Raising a lower bound with dressed operators: 6 electrons in 5 orbitals of oxamide with its C2–C4 bond stretched to 1.80 Å

Oxamide (C₂H₄N₂O₂, SMILES NC(=O)C(N)=O, with its heavy atoms numbered from the left), with its C2–C4 bond stretched from 1.54 to 1.80 Å. Bond lengths in Å: N1–C2 1.34; C2–O3 1.22. We keep 6 electrons in 5 localized RHF/6-31G* orbitals, and freeze the other 40. Filled in the mean field: 1 = σ(C2–C4), 2 = π(C2–O3), 3 = p(N1). Empty: 4 = σ*(C2–C4), 5 = π*(N1–C2–O3).

Let a_p and b_p remove an up and a down electron from orbital p, and E_pq = a_p†a_q + b_p†b_q. Then H = Σ h_pq E_pq + ½ Σ (pq|rs) (E_pq E_rs − δ_qr E_ps) is defined by these rounded integrals, with h_pq = h_qp and (pq|rs) = (qp|rs) = (rs|pq). Any others are set to zero. That can drop small repulsion integrals, apart from their mean field, which we add to h. With that and the rounding, this H is only a model of the active space. Energies are in millihartree.
h11 = −2548, h22 = −2306, h33 = −2184, h44 = −1857, h55 = −2076, h14 = −238, h23 = −109, h25 = 119, h35 = 104
(11|11) = 644, (11|22) = 319, (11|33) = 289, (11|44) = 579, (11|55) = 410, (22|22) = 626, (22|33) = 268, (22|44) = 337, (22|55) = 485, (33|33) = 594, (33|44) = 289, (33|55) = 384, (44|44) = 568, (44|55) = 416, (55|55) = 532
(12|12) = 7, (13|13) = 4, (14|14) = 153, (15|15) = 26, (23|23) = 10, (24|24) = 7, (25|25) = 125, (34|34) = 3, (35|35) = 70, (45|45) = 24
(11|23) = 25, (11|25) = −72, (11|35) = −51, (22|14) = 70, (22|23) = −14, (22|25) = 109, (22|35) = −69, (33|14) = 53, (33|25) = −55, (33|35) = 95, (44|23) = 23, (44|25) = −60, (44|35) = −50, (55|14) = 108, (55|23) = 16, (55|25) = −27, (55|35) = −51
(12|13) = 4, (12|15) = −13, (12|24) = 6, (12|34) = 3, (12|45) = −12, (13|15) = −9, (13|24) = 3, (13|34) = 3, (13|45) = −8, (14|23) = 10, (14|25) = −29, (14|35) = −21, (15|24) = −11, (15|34) = −7, (15|45) = 24, (23|25) = −31, (23|35) = −12, (24|34) = 3, (24|45) = −10, (34|45) = −7

E₀ is the lowest energy of this finite-basis H for 6 electrons with total spin 0. ⟨H⟩ is linear in the moments γ_pq = ⟨E_pq⟩ and Γ(pq|rs) = ⟨E_pq E_rs⟩ − δ_qr γ_ps, the spin-free one- and two-electron reduced density matrices (RDMs). As H is real, we can take the state to be real, with γ_pq = γ_qp and Γ(pq|rs) = Γ(rs|pq) = Γ(qp|sr). Minimizing ⟨H⟩ over all values of the moments that meet a chosen set of necessary conditions is a semidefinite program, and gives a lower bound (the variational 2-RDM method, or bootstrap).

Our operators are the excitations E_pq, the triplet excitations M_pq = √6 b_p†a_q, the singlet pairs S_pq = b_q a_p + b_p a_q, the triplet pairs T_pq = √6 a_q a_p, the hole pairs S† and T†, and c_p = √2 a_p and c†. The square roots only clear fractions. Averaging a state over all directions of its spin leaves γ and Γ unchanged, so we always do so, for trial states too. Then γ and Γ determine the averages of our operators' products, through ⟨a_p†a_q⟩ = γ_pq/2, ⟨a_p†b_r†b_s a_q⟩ = [2Γ(pq|rs) + Γ(ps|rq)]/6 and ⟨a_p†a_r†a_s a_q⟩ = [Γ(pq|rs) − Γ(ps|rq)]/6, and the same with a and b exchanged.

The N-representability conditions that we impose are:
- Sum rules, two for the number of electrons and one for the total spin: Σ γ_pp = 6, Σ_r Γ(pq|rr) = 5γ_pq and Σ_r Γ(pr|rq) = −γ_pq.
- The square O†O has ⟨O†O⟩ ≥ 0 for every real combination O of the operators in a chosen basis, so that their moment matrix ⟨A†B⟩ is positive semidefinite. It has a block for each type of operator, and the constant 1 counts as type E. Complete blocks give the P (S, T), Q (S†, T†) and G (E, M) conditions.

For a cubic operator O, the three-body terms cancel in the anticommutator {O†, O} = O†O + OO†, which we take as its square. So ⟨{O†, O}⟩ ≥ 0 is one more condition on the same moments (Erdahl). Cubic operators in the basis get blocks of their own, with entries ⟨{A†, B}⟩. The blocks Ec and Ma hold the products E_pq c_r (spin 1/2) and M_pq a_r (spin 3/2), and if complete they give the T2 condition. Sc and Ta hold S_pq c_r (spin 1/2) and T_pq a_r (spin 3/2), and give T1. Not all are independent, as S_pq c_r + S_qr c_p + S_rp c_q = 0.

This H is small enough to diagonalize, so we do that first. To make a trial state, we take the main kets of the exact lowest state, and optimize and round their amplitudes. This trial state, which we don't normalize, gives an upper bound. In its kets, pq creates the singlet pair a_p†b_q† + a_q†b_p†, and pp creates a_p†b_p†.
ψ = 1000|11 22 33⟩ − 125|11 33 55⟩ − 108|22 33 44⟩ − 56|11 22 55⟩ − 29|11 25 33⟩ − 16|12 33 45⟩ + 15|14 22 35⟩ − 15|22 33 55⟩ + 14|33 44 55⟩ − 11|11 23 55⟩ + 7|15 22 34⟩ + 6|14 25 33⟩ + 6|22 44 55⟩ − 5|11 22 35⟩ + 5|14 33 55⟩ + 4|14 22 55⟩ + 4|25 33 44⟩ + 3|11 23 44⟩ + 3|14 23 55⟩
Its energy is U ≈ −8789.242, and its correlation energy, counted from its first ket, is 39. The orbitals hold 1.97, 1.97, 1.99, 0.03 and 0.04 electrons. By the gap we mean U minus the lower bound, and by a gain or loss a rise or fall of the lower bound. We also use E₀ to judge our progress and decide when to stop.

We start with every linear and quadratic operator in the basis. The bound is then −8790.827.

The solver's cost grows with the size of the moment matrix, so here we add dressed operators: fixed combinations of up to 4 terms, each of which takes only one row. To find candidates, we take the matrix that each cubic block would have if it were complete, as 1 − θ times its value at the minimizer plus θ times its value in ψ. We search it for small submatrices with a negative eigenvalue, and round the lowest eigenvectors of the most promising. There are three ways to use each: imposing only its own square, adding it to the basis as one operator, so that it can mix with the others in its block, and adding each of its terms separately. Each way includes the one before. At each step we try each candidate as one operator, and keep the one that gains most. Afterwards we compare the three ways for the winner and a random sample of the others. Choices are made before rounding, and ties or very near ties are broken arbitrarily. Gains, losses and computed bounds follow from the rounded gaps, so a very small gain or loss shows as zero. Moments, matrix entries, weights and other diagnostics are each rounded from unrounded values, so they can disagree in the last digits, or show as zero when small. Numbers are computed in floating point unless they are called proved. Proved bounds are rounded outwards, and the windows between them come from the printed numbers, as do percentages. By the minimizer we mean the optimal moments, taken near their analytic centre if they aren't unique.

The dual solution is a certificate: it writes ⟨H⟩ as the bound plus nonnegative terms, such as weighted squares. A term's slack is its value in ψ, so the slacks add up to the gap and show where the bound, or ψ, falls short. In a tight certificate, an operator's square can therefore have a large weight only if the operator nearly annihilates ψ. A certificate's split into squares isn't unique, so squares that we quote in different places can come from different splits. If a square averages to −v at the minimizer, forcing it up to zero should raise the bound by about kv²/2, where k is its stiffness. A new operator often gains more than that, since it allows other squares too. One extra solve gives the stiffness of every square: 1/k = gᵀ(∇²Φ)⁻¹g, where g is the gradient of that average with respect to the independent moments, and Φ = −μ Σ log det is the interior-point solver's barrier, summed over the blocks and scalar inequalities, at the central path's point with μ = gap/200.

Step 1. The gap is 1.585. We try 14 candidates, and show 6.
The minimizer has Γ(45|54) = −0.003 (0.001 in ψ; coefficient 24 in ⟨H⟩, counting every term with this moment) and Γ(12|54) = 0.022 (0.017 in ψ; coefficient −24 in ⟨H⟩). For A = S45c1, B = S15c4 and C = S44c2,
⟨{A†, A}⟩ = 4 − 2γ11 − 2γ44 − 2γ55 + Γ(11|44) + Γ(11|55) + 2Γ(44|55) + 2Γ(45|54) = 0.004
⟨{A†, B}⟩ = −2 + γ11 + γ44 + γ55 − Γ(11|55) + Γ(14|41) − Γ(15|51) − Γ(44|55) − Γ(45|54) = 0.0006, ⟨{B†, B}⟩ = 4 − 2γ11 − 2γ44 − 2γ55 + Γ(11|44) + 2Γ(11|55) + 2Γ(15|51) + Γ(44|55) = −0.002
⟨{A†, C}⟩ = 2Γ(12|54) = 0.043, ⟨{B†, C}⟩ = −2Γ(12|54) − 2Γ(14|52) = −0.015, ⟨{C†, C}⟩ = 8 − 4γ22 − 8γ44 + 4Γ(22|44) + 4Γ(44|44) = 0.22
So O = A − 0.8B − 0.3C has ⟨{O†, O}⟩ = −0.011, against 0.0053 in ψ.
θ | O | ⟨{O†, O}⟩ | in ψ | k | kv²/2 | gain from its square | as one operator | as separate terms
0.7 | E51c4 − 0.5 E54c1 + 0.2 E21c1 + 0.02 E15c4 | −0.010 | 0.0010 | 21000 | 1.1 | 0.596 | 0.596 | 0.630
0.7 | E51c4 + 0.1 E21c1 + 0.02 E15c4 | −0.0052 | 0.00031 | 38000 | 0.51 | 0.306 | 0.306 | 0.307
0 | E51c4 + 0.03 E15c4 | −0.0043 | 0.0014 | 28000 | 0.26 | 0.193 | 0.193 | 0.240
0.7 | M11a4 + 0.2 M21a5 − 0.2 M22a4 + 0.1 M31a5 | −0.0074 | 0.00051 | 18000 | 0.49 | 0.360 | 0.360 | 0.369
0 | S45c1 − 0.8 S15c4 − 0.3 S44c2 | −0.011 | 0.0053 | 2300 | 0.14 | 0.185 | 0.185 | 0.323
0.7 | S15c4 − 0.6 S45c1 + 0.15 S44c2 | −0.0083 | 0.0010 | 9100 | 0.31 | 0.319 | 0.319 | 0.323
We keep E51c4 − 0.5 E54c1 + 0.2 E21c1 + 0.02 E15c4. To see why E51c4 and E15c4 go together, note that (E51c4)†|22 33 55⟩ = (E15c4)†|11 22 33⟩. These kets have amplitudes −15 and 1000 in ψ, so they cancel in the adjoint of E51c4 + 0.015 E15c4. Its square averages to 0.00057 in ψ, against 0.0014 for E51c4 alone.

Step 2. The gap is 0.989. We try 11 candidates, and show 5.
Slack in each block or other part of the certificate, leaving out any that rounds to zero: E 0.57, M 0.08, S 0.07, S† 0.12, T† 0.07, Ec 0.08.
Terms with most slack, taking at most one from each block: the square of E31 − 0.89 E54 + 0.7 E21 − 0.41 E12 + … with weight 32 has 0.35; the square of E51c4 − 0.5 E54c1 + 0.2 E21c1 + … with weight 77 has 0.08.
The minimizer has Γ(15|51) = −0.0386 (−0.0405 in ψ; coefficient 26 in ⟨H⟩). For A = M11a5, B = M22a5, C = M12a4 and D = M13a4,
⟨{A†, A}⟩ = 3γ11 − 3Γ(11|11) − Γ(11|55) − 2Γ(15|51) = 0.0052
⟨{A†, B}⟩ = −Γ(11|22) − 2Γ(12|21) = −0.0008, ⟨{B†, B}⟩ = 3γ22 − 3Γ(22|22) − Γ(22|55) − 2Γ(25|52) = 0.002
⟨{A†, C}⟩ = Γ(12|54) − Γ(14|52) = 0.032, ⟨{B†, C}⟩ = −2Γ(12|54) − Γ(14|52) = −0.024, ⟨{C†, C}⟩ = 3γ11 − 2Γ(11|22) − 2Γ(11|44) − Γ(12|21) − Γ(14|41) + Γ(22|44) − Γ(24|42) = 0.160
⟨{A†, D}⟩ = Γ(13|54) − Γ(14|53) = 0.013, ⟨{B†, D}⟩ = 0, ⟨{C†, D}⟩ = −2Γ(11|23) − Γ(12|31) + Γ(23|44) − Γ(24|43) = −0.012, ⟨{D†, D}⟩ = 3γ11 − 2Γ(11|33) − 2Γ(11|44) − Γ(13|31) − Γ(14|41) + Γ(33|44) − Γ(34|43) = 0.10
So O = A − 0.8B − 0.3C − 0.2D has ⟨{O†, O}⟩ = −0.011, against 0.0020 in ψ.
θ | O | ⟨{O†, O}⟩ | in ψ | k | kv²/2 | gain from its square | as one operator | as separate terms
0 | E12c5 − 0.3 E45c5 − 0.03 E15c5 | −0.0035 | 0.0028 | 5600 | 0.034 | 0.036 | 0.036 | 0.036
0.7 | M51a4 + 0.2 M11a2 + 0.1 M11a3 + 0.01 M14a5 | −0.0032 | 0.00013 | 15000 | 0.077 | 0.068 | 0.068 | 0.089
0.7 | M51a4 + 0.02 M14a5 | −0.0026 | 0.00025 | 13000 | 0.044 | 0.041 | 0.041 | 0.046
0 | M11a5 − 0.8 M22a5 − 0.3 M12a4 − 0.2 M13a4 | −0.011 | 0.0020 | 1900 | 0.11 | 0.138 | 0.138 | 0.156
0 | S11c4 − 0.1 S23c4 + 0.02 S55c4 | −0.0038 | 0.00023 | 6300 | 0.045 | 0.050 | 0.050 | 0.052
We keep M11a5 − 0.8 M22a5 − 0.3 M12a4 − 0.2 M13a4. Since M13a4 takes an electron from the nearly empty σ*(C2–C4), and its adjoint puts an electron into the nearly full p(N1), both nearly annihilate ψ, and its square averages to only 0.089 there.

Step 3. The gap is 0.851. We try 10 candidates, and show 5.
The off-diagonal moments that lower the minimizer's energy most, relative to ψ, are Γ(14|22) = −0.008 (−0.003 in ψ; coefficient 140 in ⟨H⟩), Γ(14|33) = −0.012 (−0.005 in ψ; coefficient 106 in ⟨H⟩) and γ35 = −0.0126 (−0.0097 in ψ; coefficient 208 in ⟨H⟩).
The minimizer has γ44 = 0.0263 (0.0253 in ψ) and Γ(11|44) = 0.0014 (0.0023 in ψ). For A = S11c4 and B = S22c4,
⟨{A†, A}⟩ = 8 − 8γ11 − 4γ44 + 4Γ(11|11) + 4Γ(11|44) = −0.0011
⟨{A†, B}⟩ = 4Γ(12|12) = 0.025, ⟨{B†, B}⟩ = 8 − 8γ22 − 4γ44 + 4Γ(22|22) + 4Γ(22|44) = 0.21
So O = A − 0.1B has ⟨{O†, O}⟩ = −0.0040, against 0.0011 in ψ.
θ | O | ⟨{O†, O}⟩ | in ψ | k | kv²/2 | gain from its square | as one operator | as separate terms
0.7 | E51c4 + 0.07 E21c1 − 0.02 E54c4 + 0.017 E15c4 | −0.00066 | 0.00020 | 34000 | 0.007 | 0.007 | 0.007 | 0.020
0 | M51a4 + 0.02 M14a5 | −0.0033 | 0.00025 | 10000 | 0.054 | 0.049 | 0.075 | 0.088
0.7 | M51a4 + 0.2 M44a5 + 0.02 M14a5 | −0.0039 | 0.00025 | 15000 | 0.11 | 0.075 | 0.075 | 0.091
0 | S11c4 − 0.1 S23c4 + 0.02 S55c4 | −0.0057 | 0.00023 | 8500 | 0.14 | 0.127 | 0.127 | 0.128
0 | S11c4 − 0.1 S22c4 | −0.0040 | 0.0011 | 8700 | 0.070 | 0.080 | 0.080 | 0.080
We keep S11c4 − 0.1 S23c4 + 0.02 S55c4. Note that (S11c4)†|22 33 55⟩ = (S55c4)†|11 22 33⟩. These kets have amplitudes −15 and 1000 in ψ, so they cancel in the adjoint of S11c4 + 0.015 S55c4. Its square averages to 0.00014 in ψ, against 0.0019 for S11c4 alone.

Step 4. The gap is 0.724. We try 11 candidates, and show 6.
Slack by part: E 0.38, M 0.07, S 0.05, S† 0.08, T† 0.01, Ec 0.08, Ma 0.04, Sc 0.01.
The minimizer has γ44 = 0.0268 (0.0253 in ψ). For A = S44c1 and B = S55c1,
⟨{A†, A}⟩ = 8 − 4γ11 − 8γ44 + 4Γ(11|44) + 4Γ(44|44) = −0.0007
⟨{A†, B}⟩ = 4Γ(45|45) = 0.019, ⟨{B†, B}⟩ = 8 − 4γ11 − 8γ55 + 4Γ(11|55) + 4Γ(55|55) = 0.23
So O = A − 0.1B has ⟨{O†, O}⟩ = −0.0022, against 0.0019 in ψ.
θ | O | ⟨{O†, O}⟩ | in ψ | k | kv²/2 | gain from its square | as one operator | as separate terms
0 | M21a4 + 0.5 M31a4 + 0.1 M12a4 | −0.0026 | 0.0011 | 5200 | 0.018 | 0.014 | 0.014 | 0.015
0.7 | M54a5 + 0.8 M11a4 − 0.3 M51a5 + 0.02 M24a5 | −0.0032 | 0.00053 | 5400 | 0.028 | 0.025 | 0.025 | 0.027
0 | M11a5 − 0.2 M12a4 − 0.2 M13a4 − 0.1 M41a5 | −0.0022 | 0.0010 | 24000 | 0.058 | 0.052 | 0.068 | 0.069
0 | M11a2 + M51a4 + 0.6 M11a3 | −0.0044 | 0.0011 | 3500 | 0.034 | 0.026 | 0.028 | 0.034
0 | S44c1 − 0.1 S55c1 | −0.0022 | 0.0019 | 3100 | 0.008 | 0.008 | 0.023 | 0.026
0.7 | S15c4 − 0.7 S45c1 + 0.15 S44c2 + 0.1 S44c3 | −0.0019 | 0.00044 | 3300 | 0.006 | 0.006 | 0.006 | 0.009
We keep M11a5 − 0.2 M12a4 − 0.2 M13a4 − 0.1 M41a5.

Step 5. The gap is 0.656. We try 13 candidates, and show 5.
Terms with most slack: the square of E31 − 0.76 E54 + 0.51 E21 + 0.46 E24 + … with weight 17 has 0.11; the square of E51c4 − 0.5 E54c1 + 0.2 E21c1 + … with weight 79 has 0.08; the square of M25 − 0.91 M55 − 0.66 M44 + 0.62 M14 + … with weight 8.0 has 0.043.
The minimizer has Γ(44|55) = 0.010 (0.003 in ψ). For A = M44a5, B = M51a4, C = M11a2 and D = M22a5,
⟨{A†, A}⟩ = 3γ44 − 3Γ(44|44) − Γ(44|55) − 2Γ(45|54) = 0.0008
⟨{A†, B}⟩ = 3Γ(15|45) = −0.0018, ⟨{B†, B}⟩ = 3γ55 + Γ(11|44) − 2Γ(11|55) − Γ(14|41) − Γ(15|51) − 2Γ(44|55) − Γ(45|54) = 0.0010
⟨{A†, C}⟩ = 0, ⟨{B†, C}⟩ = −Γ(12|45) − 2Γ(15|42) = −0.0028, ⟨{C†, C}⟩ = 3γ11 − 3Γ(11|11) − Γ(11|22) − 2Γ(12|21) = 0.003
⟨{A†, D}⟩ = −Γ(22|44) − 2Γ(24|42) = 0.0025, ⟨{B†, D}⟩ = 0, ⟨{C†, D}⟩ = Γ(11|25) + 2Γ(12|51) = 0.0015, ⟨{D†, D}⟩ = 3γ22 − 3Γ(22|22) − Γ(22|55) − 2Γ(25|52) = 0.002
So O = A + B + 0.7C − 0.7D has ⟨{O†, O}⟩ = −0.0082, against 0.0031 in ψ.
θ | O | ⟨{O†, O}⟩ | in ψ | k | kv²/2 | gain from its square | as one operator | as separate terms
0 | E51c4 + 0.1 E21c1 + 0.1 E31c1 + 0.02 E15c4 | −0.0015 | 0.00065 | 38000 | 0.043 | 0.036 | 0.079 | 0.113
0 | M44a5 + M51a4 + 0.7 M11a2 − 0.7 M22a5 | −0.0082 | 0.0031 | 1200 | 0.040 | 0.033 | 0.038 | 0.056
0 | M44a5 − 0.6 M21a4 − 0.5 M22a5 | −0.0032 | 0.0020 | 2300 | 0.012 | 0.012 | 0.013 | 0.027
0.7 | M51a4 + 0.4 M44a5 + 0.2 M11a2 + 0.01 M14a5 | −0.0025 | 0.00037 | 18000 | 0.056 | 0.034 | 0.051 | 0.060
0.7 | S15c4 − 0.6 S55c2 − 0.034 S33c2 − 0.014 S11c2 | −0.0028 | 0.00080 | 4200 | 0.016 | 0.019 | 0.019 | 0.019
We keep E51c4 + 0.1 E21c1 + 0.1 E31c1 + 0.02 E15c4. Since E31c1 puts an electron into the nearly full p(N1), and its adjoint puts an electron into the nearly full σ(C2–C4), both nearly annihilate ψ, and its square averages to only 0.030 there.

Step 6. The gap is 0.577. We try 12 candidates, and show 5.
The minimizer has Γ(44|55) = 0.012 (0.003 in ψ). For A = M51a4, B = M44a5, C = M52a5 and D = M41a5,
⟨{A†, A}⟩ = 3γ55 + Γ(11|44) − 2Γ(11|55) − Γ(14|41) − Γ(15|51) − 2Γ(44|55) − Γ(45|54) = 0.0017
⟨{A†, B}⟩ = 3Γ(15|45) = −0.0029, ⟨{B†, B}⟩ = 3γ44 − 3Γ(44|44) − Γ(44|55) − 2Γ(45|54) = 0.0013
⟨{A†, C}⟩ = Γ(12|45) − Γ(15|42) = −0.0001, ⟨{B†, C}⟩ = −2Γ(24|45) − Γ(25|44) = 0.0001, ⟨{C†, C}⟩ = 3γ55 − Γ(22|55) − 2Γ(25|52) − 3Γ(55|55) = 0.004
⟨{A†, D}⟩ = −3Γ(45|45) = −0.014, ⟨{B†, D}⟩ = −3Γ(14|44) + Γ(14|55) − Γ(15|54) = −0.009, ⟨{C†, D}⟩ = −2Γ(12|54) − Γ(14|52) = −0.021, ⟨{D†, D}⟩ = 3γ44 − 2Γ(11|44) + Γ(11|55) − Γ(14|41) − Γ(15|51) − 2Γ(44|55) − Γ(45|54) = 0.16
So O = A + 0.9B + 0.6C + 0.2D has ⟨{O†, O}⟩ = −0.0085, against 0.0027 in ψ.
θ | O | ⟨{O†, O}⟩ | in ψ | k | kv²/2 | gain from its square | as one operator | as separate terms
0 | E24c1 + 0.4 E34c1 + 0.1 E54c4 + 0.01 E42c1 | −0.00086 | 0.0017 | 6900 | 0.003 | 0.002 | 0.019 | 0.020
0 | E24c1 + 0.4 E34c1 + 0.01 E42c1 | −0.00052 | 0.0020 | 6400 | 0.001 | 0.001 | 0.018 | 0.019
0 | M51a4 + 0.9 M44a5 + 0.6 M52a5 + 0.2 M41a5 | −0.0085 | 0.0027 | 1700 | 0.061 | 0.038 | 0.041 | 0.083
0 | M44a5 + M51a4 + 0.1 M41a5 | −0.0058 | 0.0014 | 4000 | 0.067 | 0.032 | 0.040 | 0.049
0 | M41a4 − 0.4 M51a5 + 0.2 M52a4 + 0.2 M53a4 | −0.0038 | 0.0014 | 4700 | 0.034 | 0.039 | 0.039 | 0.048
We keep M51a4 + 0.9 M44a5 + 0.6 M52a5 + 0.2 M41a5.

Step 7. The gap is 0.536. We try 10 candidates, and show 4.
The minimizer has Γ(45|54) = −0.003 (0.001 in ψ; coefficient 24 in ⟨H⟩) and Γ(11|55) = 0.075 (0.079 in ψ). For A = S45c1, B = S15c4, C = S44c2 and D = S44c3,
⟨{A†, A}⟩ = 4 − 2γ11 − 2γ44 − 2γ55 + Γ(11|44) + Γ(11|55) + 2Γ(44|55) + 2Γ(45|54) = 0.0064
⟨{A†, B}⟩ = −2 + γ11 + γ44 + γ55 − Γ(11|55) + Γ(14|41) − Γ(15|51) − Γ(44|55) − Γ(45|54) = −0.0005, ⟨{B†, B}⟩ = 4 − 2γ11 − 2γ44 − 2γ55 + Γ(11|44) + 2Γ(11|55) + 2Γ(15|51) + Γ(44|55) = 0.0007
⟨{A†, C}⟩ = 2Γ(12|54) = 0.0337, ⟨{B†, C}⟩ = −2Γ(12|54) − 2Γ(14|52) = −0.008, ⟨{C†, C}⟩ = 8 − 4γ22 − 8γ44 + 4Γ(22|44) + 4Γ(44|44) = 0.210
⟨{A†, D}⟩ = 2Γ(13|54) = 0.0157, ⟨{B†, D}⟩ = −2Γ(13|54) − 2Γ(14|53) = −0.003, ⟨{C†, D}⟩ = −4γ23 + 4Γ(23|44) = −0.011, ⟨{D†, D}⟩ = 8 − 4γ33 − 8γ44 + 4Γ(33|44) + 4Γ(44|44) = 0.114
So O = A − 0.5B − 0.2C − 0.2D has ⟨{O†, O}⟩ = −0.0028, against 0.0014 in ψ.
θ | O | ⟨{O†, O}⟩ | in ψ | k | kv²/2 | gain from its square | as one operator | as separate terms
0 | M41a4 − 0.4 M51a5 + 0.2 M52a4 + 0.2 M53a4 | −0.0036 | 0.0014 | 3400 | 0.022 | 0.027 | 0.027 | 0.031
0 | M41a4 + 0.1 M52a4 + 0.1 M53a4 | −0.0017 | 0.00040 | 8900 | 0.013 | 0.016 | 0.016 | 0.023
0 | M22a5 − 0.7 M52a5 − 0.6 M11a2 + 0.1 M12a4 | −0.0030 | 0.0020 | 4500 | 0.020 | 0.018 | 0.039 | 0.049
0 | S45c1 − 0.5 S15c4 − 0.2 S44c2 − 0.2 S44c3 | −0.0028 | 0.0014 | 2400 | 0.009 | 0.011 | 0.011 | 0.013
We keep M22a5 − 0.7 M52a5 − 0.6 M11a2 + 0.1 M12a4.

Step 8. The gap is 0.497. We try 11 candidates, and show 5.
Slack by part: E 0.20, M 0.04, S 0.03, S† 0.07, T† 0.03, Ec 0.03, Ma 0.09, Sc 0.01.
The minimizer has Γ(23|33) = 0.0020 (0.0015 in ψ; coefficient 0 in ⟨H⟩) and Γ(13|54) = 0.0080 (0.0062 in ψ; coefficient −16 in ⟨H⟩). For A = M33a5, B = M32a5, C = M23a5 and D = M13a4,
⟨{A†, A}⟩ = 3γ33 − 3Γ(33|33) − Γ(33|55) − 2Γ(35|53) = 0.0016
⟨{A†, B}⟩ = −3Γ(23|33) + Γ(23|55) − Γ(25|53) = 0.0037, ⟨{B†, B}⟩ = 3γ33 − 2Γ(22|33) + Γ(22|55) − Γ(23|32) − Γ(25|52) − 2Γ(33|55) − Γ(35|53) = 0.0202
⟨{A†, C}⟩ = 3γ23 − 3Γ(23|33) − 2Γ(23|55) − Γ(25|53) = −0.0079, ⟨{B†, C}⟩ = −3Γ(23|23) = −0.0422, ⟨{C†, C}⟩ = 3γ22 − 2Γ(22|33) − 2Γ(22|55) − Γ(23|32) − Γ(25|52) + Γ(33|55) − Γ(35|53) = 0.0952
⟨{A†, D}⟩ = −2Γ(13|54) − Γ(14|53) = −0.0095, ⟨{B†, D}⟩ = 0, ⟨{C†, D}⟩ = −2Γ(12|54) − Γ(14|52) = −0.0218, ⟨{D†, D}⟩ = 3γ11 − 2Γ(11|33) − 2Γ(11|44) − Γ(13|31) − Γ(14|41) + Γ(33|44) − Γ(34|43) = 0.084
So O = A + 0.6B + 0.4C + 0.2D has ⟨{O†, O}⟩ = −0.0020, against 0.0011 in ψ.
θ | O | ⟨{O†, O}⟩ | in ψ | k | kv²/2 | gain from its square | as one operator | as separate terms
0 | M41a4 − 0.4 M51a5 + 0.2 M52a4 + 0.2 M53a4 | −0.0024 | 0.0014 | 4600 | 0.013 | 0.014 | 0.014 | 0.017
0.7 | M41a4 + 0.14 M52a4 + 0.1 M53a4 − 0.005 M34a5 | −0.0014 | 0.00012 | 12000 | 0.012 | 0.012 | 0.012 | 0.013
0 | M51a5 − 0.2 M52a4 − 0.2 M53a4 + 0.03 M51a2 | −0.0024 | 0.00072 | 10000 | 0.029 | 0.034 | 0.034 | 0.035
0 | M33a5 + 0.6 M32a5 + 0.4 M23a5 + 0.2 M13a4 | −0.0020 | 0.0011 | 21000 | 0.042 | 0.030 | 0.035 | 0.045
0 | M44a5 − 0.9 M21a4 − 0.7 M31a4 | −0.0025 | 0.0011 | 4300 | 0.013 | 0.010 | 0.028 | 0.032
We keep M33a5 + 0.6 M32a5 + 0.4 M23a5 + 0.2 M13a4.

Step 9. The gap is 0.462. We try 9 candidates, and show 6.
The minimizer has Γ(15|51) = −0.0378 (−0.0405 in ψ; coefficient 26 in ⟨H⟩) and Γ(55|55) = 0.0389 (0.0378 in ψ). For A = M51a5, B = M52a4, C = M53a4 and D = M51a2,
⟨{A†, A}⟩ = 3γ55 − Γ(11|55) − 2Γ(15|51) − 3Γ(55|55) = 0.0117
⟨{A†, B}⟩ = Γ(12|54) − Γ(14|52) = 0.0303, ⟨{B†, B}⟩ = 3γ55 + Γ(22|44) − 2Γ(22|55) − Γ(24|42) − Γ(25|52) − 2Γ(44|55) − Γ(45|54) = 0.148
⟨{A†, C}⟩ = Γ(13|54) − Γ(14|53) = 0.0144, ⟨{B†, C}⟩ = Γ(23|44) − 2Γ(23|55) − Γ(24|43) − Γ(25|53) = −0.009, ⟨{C†, C}⟩ = 3γ55 + Γ(33|44) − 2Γ(33|55) − Γ(34|43) − Γ(35|53) − 2Γ(44|55) − Γ(45|54) = 0.077
⟨{A†, D}⟩ = Γ(11|25) − Γ(12|51) − 3Γ(25|55) = −0.169, ⟨{B†, D}⟩ = Γ(12|24) − Γ(14|22) + 2Γ(14|55) + Γ(15|54) = −0.01, ⟨{C†, D}⟩ = Γ(13|24) − Γ(14|23) = 0.00, ⟨{D†, D}⟩ = 3γ55 + Γ(11|22) − 2Γ(11|55) − Γ(12|21) − Γ(15|51) − 2Γ(22|55) − Γ(25|52) = 5.81
So O = A − 0.2B − 0.2C + 0.03D has ⟨{O†, O}⟩ = −0.0027, against 0.00072 in ψ.
θ | O | ⟨{O†, O}⟩ | in ψ | k | kv²/2 | gain from its square | as one operator | as separate terms
0 | M51a5 − 0.2 M52a4 − 0.2 M53a4 + 0.03 M51a2 | −0.0027 | 0.00072 | 8400 | 0.031 | 0.028 | 0.028 | 0.029
0 | M21a4 + 0.6 M31a4 + 0.5 M11a5 | −0.0027 | 0.00084 | 7000 | 0.026 | 0.020 | 0.040 | 0.055
0 | M21a4 + 0.7 M31a4 + 0.4 M11a5 − 0.4 M44a5 | −0.0037 | 0.0011 | 5300 | 0.036 | 0.022 | 0.046 | 0.063
0 | M51a5 + 0.2 M21a5 − 0.2 M52a4 − 0.2 M53a4 | −0.0022 | 0.0026 | 6900 | 0.017 | 0.013 | 0.013 | 0.016
0.7 | S45c1 − 0.16 S44c2 − 0.13 S44c3 − 0.04 S11c5 | −0.0021 | 0.00040 | 6300 | 0.014 | 0.013 | 0.013 | 0.014
0 | S45c1 − 0.6 S15c4 − 0.2 S44c2 − 0.2 S44c3 | −0.0030 | 0.0014 | 1700 | 0.008 | 0.007 | 0.007 | 0.009
We keep M21a4 + 0.7 M31a4 + 0.4 M11a5 − 0.4 M44a5.

Step 10. The gap is 0.416. We try 6 candidates, and show 5.
Terms with most slack: the square of M11a5 − 0.38 M33a5 − 0.35 M21a4 − 0.3 M13a4 + … with weight 40 has 0.09; the square of E14 − 0.59 E25 − 0.21 E44 + 0.28 + … with weight 208 has 0.07.
θ | O | ⟨{O†, O}⟩ | in ψ | k | kv²/2 | gain from its square | as one operator | as separate terms
0.7 | M41a4 + 0.14 M52a4 + 0.1 M53a4 | −0.00094 | 0.00014 | 12000 | 0.005 | 0.007 | 0.007 | 0.007
0 | M41a4 − 0.2 M51a5 + 0.2 M52a4 + 0.2 M53a4 | −0.0012 | 0.0010 | 5600 | 0.004 | 0.005 | 0.005 | 0.009
0 | M41a4 + 0.16 M52a4 + 0.1 M53a4 | −0.0010 | 0.00021 | 11000 | 0.006 | 0.007 | 0.007 | 0.007
0.7 | M41a4 + 0.14 M52a4 + 0.07 M53a4 − 0.005 M34a5 | −0.0011 | 0.00002 | 12000 | 0.007 | 0.009 | 0.009 | 0.010
0 | S11c4 + 0.7 S44c1 − 0.3 S45c2 − 0.06 S22c4 | −0.00072 | 0.0012 | 11000 | 0.003 | 0.002 | 0.019 | 0.020
We keep S11c4 + 0.7 S44c1 − 0.3 S45c2 − 0.06 S22c4.

Step 11. The gap is 0.397. We try 7 candidates, and show 5.
θ | O | ⟨{O†, O}⟩ | in ψ | k | kv²/2 | gain from its square | as one operator | as separate terms
0.7 | M41a4 + 0.14 M52a4 + 0.07 M53a4 − 0.005 M34a5 | −0.00085 | 0.000017 | 12000 | 0.004 | 0.006 | 0.006 | 0.007
0 | M41a4 + 0.3 M31a3 + 0.16 M52a4 + 0.1 M53a4 | −0.0010 | 0.00032 | 14000 | 0.007 | 0.008 | 0.008 | 0.012
0 | M44a5 − 0.8 M32a5 − 0.75 M23a5 − 0.05 M52a3 | −0.0012 | 0.00059 | 5300 | 0.004 | 0.005 | 0.025 | 0.065
0 | M32a5 − M44a5 + 0.44 M23a5 | −0.00085 | 0.00082 | 4900 | 0.002 | 0.002 | 0.020 | 0.025
0 | S45c1 − 0.17 S44c2 − 0.14 S44c3 − 0.05 S11c5 | −0.00063 | 0.00048 | 8100 | 0.002 | 0.002 | 0.002 | 0.002
We keep M44a5 − 0.8 M32a5 − 0.75 M23a5 − 0.05 M52a3. Note that M23a5|11 33 55⟩ = M52a3|11 22 33⟩. These kets have amplitudes −125 and 1000 in ψ, so they cancel in M23a5 + 0.12 M52a3. Its square averages to 0.0022 in ψ, against 0.094 for M23a5 alone.

Step 12. The gap is 0.372. We try 7 candidates, and show 4.
θ | O | ⟨{O†, O}⟩ | in ψ | k | kv²/2 | gain from its square | as one operator | as separate terms
0 | M51a5 − 0.2 M52a4 − 0.2 M53a4 + 0.03 M51a2 | −0.0015 | 0.00072 | 7700 | 0.009 | 0.007 | 0.007 | 0.008
0 | M41a4 + 0.15 M52a4 + 0.1 M53a4 | −0.00030 | 0.00016 | 11000 | <0.001 | 0.000 | 0.000 | 0.000
0.7 | M41a4 + 0.14 M52a4 + 0.07 M53a4 − 0.005 M34a5 | −0.00044 | 0.000017 | 11000 | 0.001 | 0.001 | 0.001 | 0.001
0 | S45c1 − 0.16 S44c2 − 0.1 S44c3 − 0.05 S11c5 | −0.0010 | 0.00051 | 7100 | 0.004 | 0.003 | 0.003 | 0.005
We keep M51a5 − 0.2 M52a4 − 0.2 M53a4 + 0.03 M51a2. Note that M51a5|11 25 33⟩ = M51a2|11 22 33⟩. These kets have amplitudes −29 and 1000 in ψ, so they cancel in M51a5 + 0.029 M51a2. Its square averages to 0.0084 in ψ, against 0.013 for M51a5 alone.

Step 13. The gap is 0.365. We try 5 candidates.
θ | O | ⟨{O†, O}⟩ | in ψ | k | kv²/2 | gain from its square | as one operator | as separate terms
0 | M11a4 − 0.4 M21a2 + 0.2 M21a5 + 0.1 M31a5 | −0.00047 | 0.00051 | 12000 | 0.001 | 0.002 | 0.003 | 0.011
0.7 | M11a4 + 0.14 M21a5 + 0.07 M31a5 + 0.005 M51a3 | −0.00023 | 0.000014 | 62000 | 0.002 | 0.003 | 0.004 | 0.009
0 | M33a4 − 0.3 M23a4 − 0.15 M31a5 + 0.05 M21a3 | −0.00055 | 0.00057 | 4200 | 0.001 | 0.001 | 0.009 | 0.009
0 | M33a4 − 0.3 M23a4 − 0.14 M31a5 | −0.00030 | 0.00062 | 4300 | <0.001 | 0.000 | 0.008 | 0.008
0 | S44c1 + 0.8 S11c4 + 0.4 S25c4 + 0.4 S35c4 | −0.00074 | 0.0010 | 5400 | 0.001 | 0.001 | 0.004 | 0.005
We keep M33a4 − 0.3 M23a4 − 0.15 M31a5 + 0.05 M21a3.

Step 14. The gap is 0.356. We try 7 candidates, and show 5.
θ | O | ⟨{O†, O}⟩ | in ψ | k | kv²/2 | gain from its square | as one operator | as separate terms
0 | E51c4 + 0.07 E21c1 − 0.03 E54c4 + 0.016 E15c4 | −0.000034 | 0.00020 | 770000 | <0.001 | 0.000 | 0.002 | 0.002
0 | M11a4 − 0.4 M21a2 + 0.2 M21a5 + 0.1 M31a5 | −0.00064 | 0.00051 | 12000 | 0.002 | 0.002 | 0.003 | 0.010
0 | M51a4 + 0.2 M42a4 + 0.01 M14a5 | −0.00038 | 0.00021 | 26000 | 0.002 | 0.001 | 0.010 | 0.015
0 | M51a4 + 0.016 M14a5 | −0.00026 | 0.00011 | 33000 | 0.001 | 0.001 | 0.007 | 0.008
0 | M11a4 + 0.14 M21a5 + 0.1 M31a5 | −0.00023 | 0.00014 | 59000 | 0.002 | 0.002 | 0.003 | 0.005
We keep M51a4 + 0.2 M42a4 + 0.01 M14a5. Note that (M51a4)†|22 33 55⟩ = (M14a5)†|11 22 33⟩. These kets have amplitudes −15 and 1000 in ψ, so they cancel in the adjoint of M51a4 + 0.015 M14a5. Its square averages to 0.00011 in ψ, against 0.0014 for M51a4 alone.

With 14 dressed operators, the bound is −8789.588 and the gap is 0.346. We stop here to keep the program small. The operators' squares alone would leave a gap of 0.510, and their separate terms (36 operators) would leave 0.280.
For comparison, a greedy search with up to 14 plain operators picks these, with the gap after each: M12a4, M21a4 and M22a5 → 1.096; M41a2 → 0.988; M23a5, M41a3 and M52a3 → 0.670; M52a5 → 0.616; M33a5 → 0.570; M31a4 → 0.501; M32a5 → 0.428; M13a4 → 0.394; M11a5 → 0.362; M51a4 → 0.330.

Completing every cubic block would leave a gap of 0.038.

The sum-of-squares certificate for the conditions that we chose, rounded to rational numbers and verified in exact arithmetic, proves E₀ ≥ −8789.588. These are some of its main squares:
weight | operator | slack
274 | E14 − 0.15 E25 − 0.14 E35 − 0.12 E44 + … | 0.065
183 | E25 + 0.24 E35 + 0.13 E32 + 0.14 + … | 0.053
142 | S33† + 0.36 S35† + 0.15 S22† + 0.07 S55† + … | 0.002
116 | S11† + 0.11 S44† + 0.08 S23† − 0.07 S14† + … | 0.012
105 | S22† + 0.5 S25† − 0.31 S35† − 0.13 S23† + … | 0.006
25 | M14 − 0.82 M25 − 0.12 M41 + 0.12 M11 + … | 0.008

With the trial state, we have proved −8789.588 ≤ E₀ ≤ −8789.242, a window of 0.346, or 0.89% of ψ's correlation energy. Our earlier diagonalization gave E₀ ≈ −8789.271, so the lower bound is off by 0.317 and the upper by 0.029.